5-state Potts model on the simple cubic lattice, with J₁, J₂ and J₃

The infinite simple cubic lattice consists of the integer points (x, y, z), with metric R² = x² + y² + z². Each site has one of 5 colours s, and H = Σ J δ(sᵢ, sⱼ), counting each pair once, with couplings labelled by symmetry class.

class | R² | example | pairs per site
1 | 1 | (0,0,0) to (1,0,0) | 3
2 | 2 | (0,0,0) to (1,1,0) | 6
3 | 3 | (0,0,0) to (1,1,1) | 4

Bound the ground-state energy per site, E₀, for (J₁, J₂, J₃) = (−6, 4, −1), (1, 1, 1), (5, 3, 1), (3, 1, 2) and (−3, 1, 1).

With spatial averages P = ⟨δ(sᵢ, sⱼ)⟩, the energy per site is E = 3J₁P₁ + 6J₂P₂ + 4J₃P₃. An inequality that holds in every state of a small cluster can be averaged over all the cluster's symmetry images. That makes it a linear constraint on these moments in any configuration, periodic or not. Below, a, b, c, … are the values on a cluster's sites, in order, and brackets give the classes of their pairs. Each step adds a constraint that the last optimum violates, and minimizes E again. The steps were picked from a wider search, with the final certificate known.

For (−6, 4, −1), E = −18P₁ + 24P₂ − 4P₃. Term by term, E ≥ −22 at the moments (P₁, P₂, P₃) = (1, 0, 1).
On the right triangle a (0,0,0), b (1,0,0), c (0,1,0) [ab, ac in class 1; bc in 2], weights −1, 1, 1 give ⟨Σ N²⟩ = 3 − 4P₁ + 2P₂ ≥ 1, or L₁ = 1 − 2P₁ + P₂ ≥ 0. Here N is the total weight of the sites of one colour, and 5 integers with a given sum have the least Σ N² when as equal as possible. It was −1 at the last optimum; now linear programming gives E ≥ −13 at (1/2, 0, 1).
On the right triangle a (0,0,0), b (1,1,0), c (0,0,1) [ac in 1; ab in 2; bc in 3], weights 1, 1, −1 give ⟨Σ N²⟩ = 3 − 2P₁ + 2P₂ − 2P₃ ≥ 1, or L₂ = 1 − P₁ + P₂ − P₃ ≥ 0. It was −1/2; now E ≥ −11 at (1/2, 0, 1/2).
On the tetrahedron a (0,0,0), b (1,0,0), c (0,1,0), d (0,0,1) [ab, ac, ad in 1; bc, bd, cd in 2], weights −1, 1, 1, 1 give ⟨Σ N²⟩ = 4 − 6P₁ + 6P₂ ≥ 1+1, or L₃ = 1 − 3P₁ + 3P₂ ≥ 0. It was −1/2; now E ≥ −26/3 at (1/3, 0, 2/3).
On the tetrahedron a (0,0,0), b (1,0,0), c (0,1,0), d (1,1,1) [ab, ac in 1; bc, bd, cd in 2; ad in 3], weights −1, 1, 1, 1 give ⟨Σ N²⟩ = 4 − 4P₁ + 6P₂ − 2P₃ ≥ 1+1, or L₄ = 1 − 2P₁ + 3P₂ − P₃ ≥ 0. It was −1/3; now E ≥ −22/3 at (1/3, 0, 1/3).
On a (0,0,0), b (1,0,0), c (0,1,0), d (1,1,0), e (0,0,1), f (1,1,1) [ab, ac, ae, bd, cd, df in 1; ad, bc, be, bf, ce, cf, ef in 2; af, de in 3], weights −1, 1, 1, −1, 1, 1 give ⟨Σ N²⟩ = 6 − 12P₁ + 14P₂ − 4P₃ ≥ 1+1, or L₅ = 2 − 6P₁ + 7P₂ − 2P₃ ≥ 0. It was −2/3; now E ≥ −6 at (1/3, 0, 0).
The certificate is E + 6 = 3L₅ + 3P₂ + 2P₃, in which no term is negative. From above, a search of periodic cells suggests colour 1 at (0,0,0); colour 2 at (0,1,0); colour 3 at (0,0,1); otherwise colour 4, with periods (1,0,0), (0,2,0), (0,0,2) (4-site cell). Per cell 4 of 12, 0 of 24 and 0 of 16 pairs are alike, which matches the optimum, so E₀ = −6.
Relative to the ordering energy (a uniformly random configuration’s energy minus this one’s), 2/5 + 6 = 32/5, the gap went 250%, 109%, 78%, 42%, 21%, 0, and dropping one constraint reopens it to 21% (L₅). For general couplings the multipliers are −J₁/2 on L₅, (7J₁ + 12J₂)/2 on P₂ and 4J₃ − J₁ on P₃. Varying J₂ alone, the proof holds for J₂ ≥ 7/2.

For (1, 1, 1), E = 3P₁ + 6P₂ + 4P₃. With L₁ to L₅, E ≥ 0 at (0, 0, 0).
On the sites of L₅, unit weights give ⟨Σ N²⟩ = 6 + 12P₁ + 14P₂ + 4P₃ ≥ 4+1+1+1+1, or L₆ = −1 + 6P₁ + 7P₂ + 2P₃ ≥ 0. It was −1; now E ≥ 1/2 at (1/6, 0, 0).
On a (0,0,0), b (1,0,0), c (0,1,0), d (1,1,0), e (0,0,1), f (1,0,1), g (0,1,1) [ab, ac, ae, bd, bf, cd, cg, ef, eg in 1; ad, af, ag, bc, be, ce, df, dg, fg in 2; bg, cf, de in 3], unit weights give ⟨Σ N²⟩ = 7 + 18P₁ + 18P₂ + 6P₃ ≥ 4+4+1+1+1, or L₇ = −2 + 9P₁ + 9P₂ + 3P₃ ≥ 0. It was −1/2; now E ≥ 2/3 at (2/9, 0, 0).
On the cube a (0,0,0), b (1,0,0), c (0,1,0), d (1,1,0), e (0,0,1), f (1,0,1), g (0,1,1), k (1,1,1) [ab, ac, ae, bd, bf, cd, cg, dk, ef, eg, fk, gk in 1; ad, af, ag, bc, be, bk, ce, ck, df, dg, ek, fg in 2; ak, bg, cf, de in 3], unit weights give ⟨Σ N²⟩ = 8 + 24P₁ + 24P₂ + 8P₃ ≥ 4+4+4+1+1, or L₈ = −3 + 12P₁ + 12P₂ + 4P₃ ≥ 0. It was −1/3; now E ≥ 3/4 at (1/4, 0, 0).
The certificate is E − 3/4 = (1/4)L₈ + 3P₂ + 3P₃. Take colour 1 at (0,0,0); colour 2 at (0,0,1); colour 3 at (1,0,0), (1,1,0); colour 4 at (1,0,1), (1,1,1); otherwise colour 5, with periods (2,0,0), (0,2,0), (0,0,2) (8-site cell). Per cell 6 of 24, 0 of 48 and 0 of 32 pairs are alike, which matches the optimum, so E₀ = 3/4.
Relative to the ordering energy, 13/5 − 3/4 = 37/20, the gap went 41%, 14%, 4.5%, 0, and dropping one constraint reopens it to 4.5% (L₈). In this structure (0,1,1) and its periodic copies can each change at no cost, and no two share a term, so the residual entropy is at least (1/8) ln 2 per site.

For (5, 3, 1), E = 15P₁ + 18P₂ + 4P₃. With L₁ to L₈, E ≥ 3 at (0, 0, 3/4).
The certificate is E − 3 = L₈ + 3P₁ + 6P₂. Take colour 1 at (0,0,0); colour 2 at (1,1,1); colour 3 at (0,1,0), (1,0,1); colour 4 at (1,1,0), (0,0,1); otherwise colour 5, with periods (2,0,0), (0,2,0), (0,0,2) (8-site cell). Per cell 0 of 24, 0 of 48 and 24 of 32 pairs are alike, which matches the optimum, so E₀ = 3.
Relative to the ordering energy, 37/5 − 3 = 22/5, dropping one constraint reopens the gap to 7.6% (L₈). For general couplings the multipliers are J₃ on L₈, 3J₁ − 12J₃ on P₁ and 6J₂ − 12J₃ on P₂. Varying J₃ alone, the proof holds for 0 ≤ J₃ ≤ 5/4. Below 0 the structure is beaten by colour 1 at (0,0,0); colour 2 at (0,1,0); colour 3 at (0,0,1); otherwise colour 4, with periods (1,1,1), (1,−1,1), (−1,1,1) (4-site cell), with moments (0, 0, 1). Above 5/4 it is beaten by colour 1 at (0,0,0); colour 2 at (0,0,1); colour 3 at (1,0,0), (1,1,0); colour 4 at (1,0,1), (1,1,1); otherwise colour 5, with periods (2,0,0), (0,2,0), (0,0,2) (8-site cell), with moments (1/4, 0, 0).

For (3, 1, 2), E = 9P₁ + 6P₂ + 8P₃. With L₁ to L₈, E ≥ 3/2 at (0, 1/4, 0).
The certificate is E − 3/2 = (1/2)L₈ + 3P₁ + 6P₃. Take colour 1 at (0,0,0); colour 2 at (0,1,1); colour 3 at (1,0,0), (0,1,0); colour 4 at (1,1,0), (1,0,1); otherwise colour 5, with periods (2,0,0), (0,2,0), (0,0,2) (8-site cell). Per cell 0 of 24, 12 of 48 and 0 of 32 pairs are alike, which matches the optimum, so E₀ = 3/2.
Relative to the ordering energy, 23/5 − 3/2 = 31/10, dropping one constraint reopens the gap to 5.4% (L₈). The simpler choice of colour 1 at (0,0,0); colour 2 at (0,1,0); colour 3 at (0,0,1); otherwise colour 4, with periods (1,0,0), (0,2,0), (0,0,2) (4-site cell) has moments (1/3, 0, 0), so the certificate's nonzero terms are L₈ = 1 and P₁ = 1/3, and it lies (1/2)·1 + 3·(1/3) = 3/2 above the lower bound.

For (−3, 1, 1), E = −9P₁ + 6P₂ + 4P₃. With L₁ to L₈, E ≥ −4 at (2/3, 1/3, 0).
The certificate is E + 4 = 3L₁ + L₃ + 4P₃. Take colour 1 where z ≡ 0 mod 2; otherwise colour 2 (2-site cell). Per cell 4 of 6, 4 of 12 and 0 of 8 pairs are alike, which matches the optimum, so E₀ = −4.
Relative to the ordering energy, 1/5 + 4 = 21/5, dropping one constraint reopens the gap to 24% (L₁) or 3.0% (L₃). As P₁ = 2/3 − L₁ + (1/3)L₃, any configuration within ε of E₀ has 2/3 − (1/3)ε ≤ P₁ ≤ 2/3 + (1/3)ε.

The searches whose results were kept took 0.4 s.